Ground-state energy of soft matter in 8 dimensions with the flat-topped repulsion exp(−(r/1.08)⁶)

Identical classical particles lie in 8 dimensions at mean density 1, with the pair energy v(r) = exp(−(r/1.08)⁶). They may coincide. Bound e₀, the infimum of the energy per particle e over all periodic configurations, with any cell and any number of particles in it.

Bounds are rounded outwards (lower ones down, upper ones up). Unless stated otherwise, gaps come from the printed bounds, and shares of the gap are rounded so that they add up.

Poisson summation gives, for any smooth and rapidly falling radial h,
e = [ĥ(0) − h(0)]/2 + ½ Σ n (v − h)(r) + ½ Σ m ĥ(k),
where n is the mean number of partners at distance r, m ≥ 0 is the Bragg intensity at |k| > 0 (1 for each reciprocal vector of a lattice), and transforms use exp(−2πik·x). The first term is Cohn and Kumar's bound if h ≤ v and ĥ ≥ 0. Numerically v̂(0) = 8.945, and v̂ dips to −0.067 at k = 1.23, so h = v isn't allowed. The E₈ crystal has its first Bragg shell at 1.414, and putting that at the dip would take (1.414/1.23)⁸ = 3.1 particles per site.

The best trial crystal from a wider scan, and four of its rivals, with each pair on a site costing v(0) = 1. Both v and e use the unrounded r, and e covers all shells, with the tail bounded.
crystal | per site | first three r (n) on other sites | v(r) | e, at most
E₈ | 2 | 1.542 (480), 2.181 (4320), 2.671 (13440) | 0.000208, <10⁻¹², <10⁻¹² | 0.5499
E₈ | 1 | 1.414 (240), 2 (2160), 2.449 (6720) | 0.00646, <10⁻¹², <10⁻¹² | 0.776
E₈ | 3 | 1.622 (720), 2.294 (6480), 2.81 (20160) | 1.02×10⁻⁵, <10⁻¹², <10⁻¹² | 1.004
D₈ | 3 | 1.488 (336), 2.104 (3408), 2.577 (9408) | 0.00108, <10⁻¹², <10⁻¹² | 1.182
D₈ | 2 | 1.414 (224), 2 (2272), 2.449 (6272) | 0.00646, <10⁻¹², <10⁻¹² | 1.225
Thick alternating slabs of two crystals do better: E₈ with 2 per site (volume 0.86 per particle, e ≤ 0.62356) and E₈ with 1 per site (volume 1.33 per particle, e ≤ 0.23314). The lever rule gives them 33/47 and 14/47 of the particles, so e₀ ≤ 0.5073.

A certificate of degree 3. With x = 0.8πr² and y = πk²/0.8, the transform takes x, x², x³ times e⁻ˣ to 4 − y, 20 − 10y + y², 120 − 90y + 18y² − y³ times 0.8^(−4) e⁻ʸ. So
h = (0.773 + 0.0787x − 0.00203x² − 0.00527x³) e⁻ˣ has
ĥ = 0.8^(−4) (0.4148 + 0.4159y − 0.09689y² + 0.00527y³) e⁻ʸ.
Interval arithmetic proves h ≤ v and ĥ ≥ 0. It's nearly tight at r = 1.51 (v = 0.0005699, h = 0.0005374) and k = 1.6 (ĥ = 1.7×10⁻⁵). With ĥ(0) = 1.0127 it gives e₀ ≥ 0.11.

Higher degrees, verified in the same way, with the best of five widths. Gaps are relative to the upper bound. The shells (uncertified) are the first with a weight over 0.001 in the relaxed optimum, the cheapest n, m ≥ 0 that obey Poisson's formula to that degree. No configuration need have them.
degree | x/πr² | r (n) | k (m) | lower bound | gap | seconds (for that width)
3 | 0.8 | 1.51 (483) | 1.604 (1271) | 0.137 | 73% | 0.05
7 | 0.6 | 0 (0.45), 1.499 (396), 2.186 (5265) | 1.371 (290) | 0.382 | 25% | 0.05
15 | 1.2 | 0 (0.52), 1.491 (367), 2.115 (3484) | 1.343 (242), 1.904 (2264) | 0.4401 | 13% | 0.09
27 | 0.8 | 0 (0.52), 1.491 (366), 2.109 (3298) | 1.342 (240), 1.898 (2165) | 0.4433 | 13% | 0.1
41 | 2 | 0 (0.52), 1.491 (366), 2.108 (3292) | 1.342 (240), 1.898 (2161) | 0.4434 | 13% | 0.3
So 0.4434 ≤ e₀ ≤ 0.5073.

The gap, from unrounded values, shell by shell in the best trial state (within a slab, m is multiplied by its density):
crystal, per site | shell | n or m | share of gap
E₈, 2 | r = 0 | 1 | under 0.1%
E₈, 2 | r = 1.513 | 480 | 19.9%
E₈, 2 | k = 1.322 | 279 | 4.9%
E₈, 2 | k = 1.869 | 2512 | 1.7%
E₈, 1 | r = 1.466 | 240 | 8.5%
E₈, 1 | r = 2.073 | 2160 | 0.7%
E₈, 1 | k = 1.365 | 180 | 1.2%
E₈, 1 | k = 1.93 | 1624 | 0.4%
The density difference between the slabs, which is intensity near k = 0, supplies 59.7%. Farther shells supply 3.0%.

The last h also proves e₀ ≥ 0.9434ρ − 0.5 at every density ρ. If no two particles are closer than r₀, h ≤ v is only needed beyond it, and degree 41 gives e ≥ 0.4687 for r₀ = 0.2, e ≥ 0.5014 for r₀ = 0.3 and e ≥ 0.607 for r₀ = 0.5. So no configuration that keeps all particles 0.5 apart can reach e₀.